Temple's bound with a proved gap for a 16-site piece of the square lattice in the Hubbard model

The sites, with one orbital each, lie on a square grid:

         1
         2
 3   4   5   6   7
 8   9  10  11  12  13  14
                    15  16

The 20 nearest-neighbour bonds are 1–2, 3–4–5–6–7, 8–9–…–14, 15–16, 2–5, 3–8, 4–9, 5–10, 6–11, 7–12, 13–15 and 14–16. The Hamiltonian is H = −Σ tᵢⱼhᵢⱼ + U Σ nᵢ↑nᵢ↓, where hᵢⱼ = Σσ (c†ᵢσ cⱼσ + h.c.) hops along a bond. The hopping tᵢⱼ is −0.2 on the diagonals 2–4, 2–6, 3–9, 4–8, 4–10, 5–9, 5–11, 6–10, 6–12, 7–11, 7–13, 12–15, 13–16 and 14–15, and 1 on the other bonds, with U = 2.

With four electrons and total spin 1, this finite lattice model has 7,140 multiplets, with energies E₀ ≤ E₁ ≤ …. We bound E₀ from both sides, using only products of the Hamiltonian with vectors.

Bounds are rounded outwards: lower ones (including Temple's ρ) down, and upper ones (the mean energies) up. Differences and percentages come from the printed numbers.

Temple's inequality says that a state with mean energy m and variance σ² gives E₀ ≥ m − σ²/(ρ − m), provided that m < ρ ≤ E₁. It follows from ⟨(H − E₀)(H − ρ)⟩ ≥ 0. A Ritz value for E₁ is an upper bound, so it can't serve as ρ. But the repulsion is positive, so no level Eⱼ falls as U grows, and at U = 0 all are known. The one-electron levels are −2.4454, −1.9937, −1.7380, −1.4625, −1.0567, −0.8833, −0.4938, −0.2135, −0.1863, 0.0920, 0.3268, 0.8716, 1.3837, 2.0306, 2.5421 and 3.2264. Listing their occupations from the lowest up, the free triplets begin:

level | occupations | energy
E₀ | 211 | −8.6225
E₁ | 2101 | −8.3470
E₂ | 121 | −8.1708
E₃ | 2011 | −8.0913
E₄ | 21001 | −7.9412
E₅ | 112 | −7.9151

The free E₁ gives ρ = −8.348, but at U = 2 the best trial state has m = −8.3295178, which is above it. So start from E₂ ≥ −8.171 and raise U in steps, with the start and the steps planned from the numerical low spectrum up to the final U. Eⱼ ≥ x means that at most j levels lie below x, so finding i of them in a window under x leaves at most j − i below the window, there and at all larger U. Residuals verify each value to 10⁻⁴ (0.02 s in all, without the planning).

U | known | eigenvalues found below that | conclusion
0.95 | E₂ ≥ −8.171 | −8.1778 | E₁ ≥ −8.178

So ρ = −8.178 is valid at U = 2. The trial states are Lanczos vectors grown from the free ground triplet, which has Σ⟨nᵢ↑nᵢ↓⟩ = 0.00003 + 0.0008 + 0.0051 + 0.0250 + 0.0445 + 0.0270 + 0.0060 + 0.0050 + 0.0237 + 0.0258 + 0.0274 + 0.0139 + 0.0044 + 0.0007 + 0.0002 + 0.0001 ≈ 0.2096, and so m ≈ −8.6225 + 2×0.2096. The tridiagonal matrix begins with −8.20, −1.35, −1.37, −2.23, −1.86 on its diagonal and 0.81, 2.94, 2.77, 3.01 beside it. Lehmann's bound is Temple's for the vector of the same Krylov space that makes it highest. Widths are shares of the 0.126 that m gains in all.

Lanczos steps | m ≥ E₀ | σ² | ρ − m | Temple | width | Lehmann | width
0 | −8.20329 | 0.663 | 0.02529 | −34.5 | 20870% | −34.5 | 20870%
1 | −8.2986 | 0.117 | 0.1206 | −9.27 | 771% | −9.14 | 668%
2 | −8.318 | 0.0271 | 0.140 | −8.52 | 160% | −8.48 | 129%
3 | −8.3246 | 0.0108 | 0.1466 | −8.399 | 59% | −8.374 | 39%
4 | −8.327 | 0.00497 | 0.149 | −8.361 | 27% | −8.347 | 16%
6 | −8.3288 | 0.00156 | 0.1508 | −8.340 | 8.9% | −8.3336 | 3.8%
8 | −8.32928 | 0.000474 | 0.15128 | −8.3325 | 2.6% | −8.3306 | 1.0%
10 | −8.32942 | 0.000171 | 0.15142 | −8.3306 | 0.94% | −8.32985 | 0.34%
12 | −8.329466 | 0.000089 | 0.151466 | −8.33006 | 0.47% | −8.32964 | 0.14%
15 | −8.329502 | 0.000036 | 0.151502 | −8.32974 | 0.19% | −8.329558 | 0.044%
20 | −8.3295178 | 0.0000033 | 0.1515178 | −8.329540 | 0.018% | −8.329525 | 0.0057%

Taking E₀ ≈ −8.3295178, after two steps the upper bound is off by 0.012 and Temple's by 0.19. The inequality allows the admixed states to sit at ρ, 0.152 above E₀, while their typical excitation energy σ²/(m − E₀) is 0.0271/0.012 ≈ 2.3. The numerical E₁ ≈ −8.061 in place of ρ would narrow Temple's last bracket by a factor of 1.77. Temple's last bound is −8.329540, and Lehmann's best gives −8.329525 ≤ E₀ ≤ −8.3295178. This triplet is nondegenerate, with the next at least 0.1515178 higher.